Two electrons in an elliptic quantum dot in a magnetic field

Two electrons in a trap with frequencies 1 and 3, and a magnetic field of cyclotron frequency 1.5, have the relative Hamiltonian H = p² + ¼[1.5625x² + 9.5625y²] − 0.75L + λ/r on ℝ², in oscillator units, with λ = 2 and L the angular momentum. E₁ ≤ E₂ ≤ … are its triplet levels that are odd under inversion.

Bounds, including ρ, are rounded outwards (lower ones down, upper ones up), and the starting bound on E₆ is lowered by a further 0.001. Gaps come from the printed numbers.

At λ = 0 the modes have frequencies ½[√(4² + 1.5²) ∓ √(2² + 1.5²)], so the levels 0.8860(i + ½) + 3.3860(j + ½), with i + j odd, begin with 3.0220 at (1, 0), 4.7940 at (3, 0), 5.5220 at (0, 1), 6.5660 at (5, 0), 7.2940 at (2, 1) and 8.3380 at (7, 0). The tangent 2/r ≥ 3/2.02 − r²/2.02³ takes 0.4853 off each squared trap frequency, leaving modes 0.6348 and 3.2979. So E₁ ≥ 4.086 from 1.4851 + 1.5 × 0.6348 + 0.5 × 3.2979 and E₂ ≥ 5.355 from 1.4851 + 3.5 × 0.6348 + 0.5 × 3.2979.

Trial functions are rᵏ exp(ilθ) exp(−0.5r²), with θ the angle from the x axis and |l| ≤ k ≤ D. H sends rᵏ to (l² − k²)rᵏ⁻² + λrᵏ⁻¹ + (2k + 2 − 0.75l)rᵏ + (1.390625 − 2 cos²θ)rᵏ⁺², and between l = −1, 1 and 3, cos²θ has diagonal 1/2, 1/2, 1/2 and couplings 1/4 and 1/4.

Levels rise with λ, and if Eₙ₊₁ ≥ ρ, a state with mean η < ρ and variance σ² proves Eₙ ≥ η − σ²/(ρ − η). So start from E₆ ≥ 8.337, and raise λ while the Ritz value of E₅ (D = 28) stays under that.
λ | Ritz values just below η | η − σ²/(ρ − η) | from here on
1.7 | 4.16, 5.73, 6.98, 7.38 | 8.2653 − (3.2×10⁻⁶)/(8.337 − 8.2653) | E₅ ≥ 8.265
2 | 4.34, 5.89, 7.20 | 7.5240 − 0.00020/(8.265 − 7.5240) | E₄ ≥ 7.523

At λ = 2, take ρ = 7.523. On the lowest three Ritz vectors, each negative eigenvalue μ of H − ρ against (H − ρ)² gives one of Lehmann's lower bounds ρ + 1/μ, from E₃ down. E₁'s gap is relative to its Coulomb shift 1.32.
D | functions | E₃ | E₂ | E₁ | σ² for E₁ | gap | time
4 | 12 | [5.05, 7.36] | [4.58, 7.24] | [−9.00, 4.57] | 0.88 | 1028% | 9 ms
6 | 24 | [6.76, 7.23] | [4.85, 6.46] | [3.90, 4.41] | 0.36 | 39% | 10 ms
8 | 40 | [7.09, 7.22] | [5.31, 6.12] | [4.282, 4.358] | 0.13 | 5.8% | 20 ms
12 | 84 | [7.152, 7.206] | [5.76, 5.92] | [4.3374, 4.3412] | 0.010 | 0.29% | 40 ms
16 | 144 | [7.177, 7.203] | [5.879, 5.896] | [4.34015, 4.34033] | 0.00052 | 0.014% | 70 ms
24 | 312 | [7.20102, 7.20129] | [5.893586, 5.893636] | [4.34029340, 4.34029363] | 6.8×10⁻⁷ | 1.7×10⁻⁵% | 0.21 s
32 | 544 | [7.20128420, 7.20128493] | [5.893632476, 5.893632551] | [4.340293595, 4.340293596] | 5.6×10⁻¹⁰ | 7.6×10⁻⁸% | 0.48 s
For E₁ alone, ρ = 5.355 would have served too. E₁'s trial state has weights 0.0005, 0.0100, 0.1489, 0.5587, 0.2147, 0.0536, 0.0111, 0.0021, 0.0004 in l = −5, −3, −1, 1, 3, 5, 7, 9, 11, and under 0.0001 in each other l.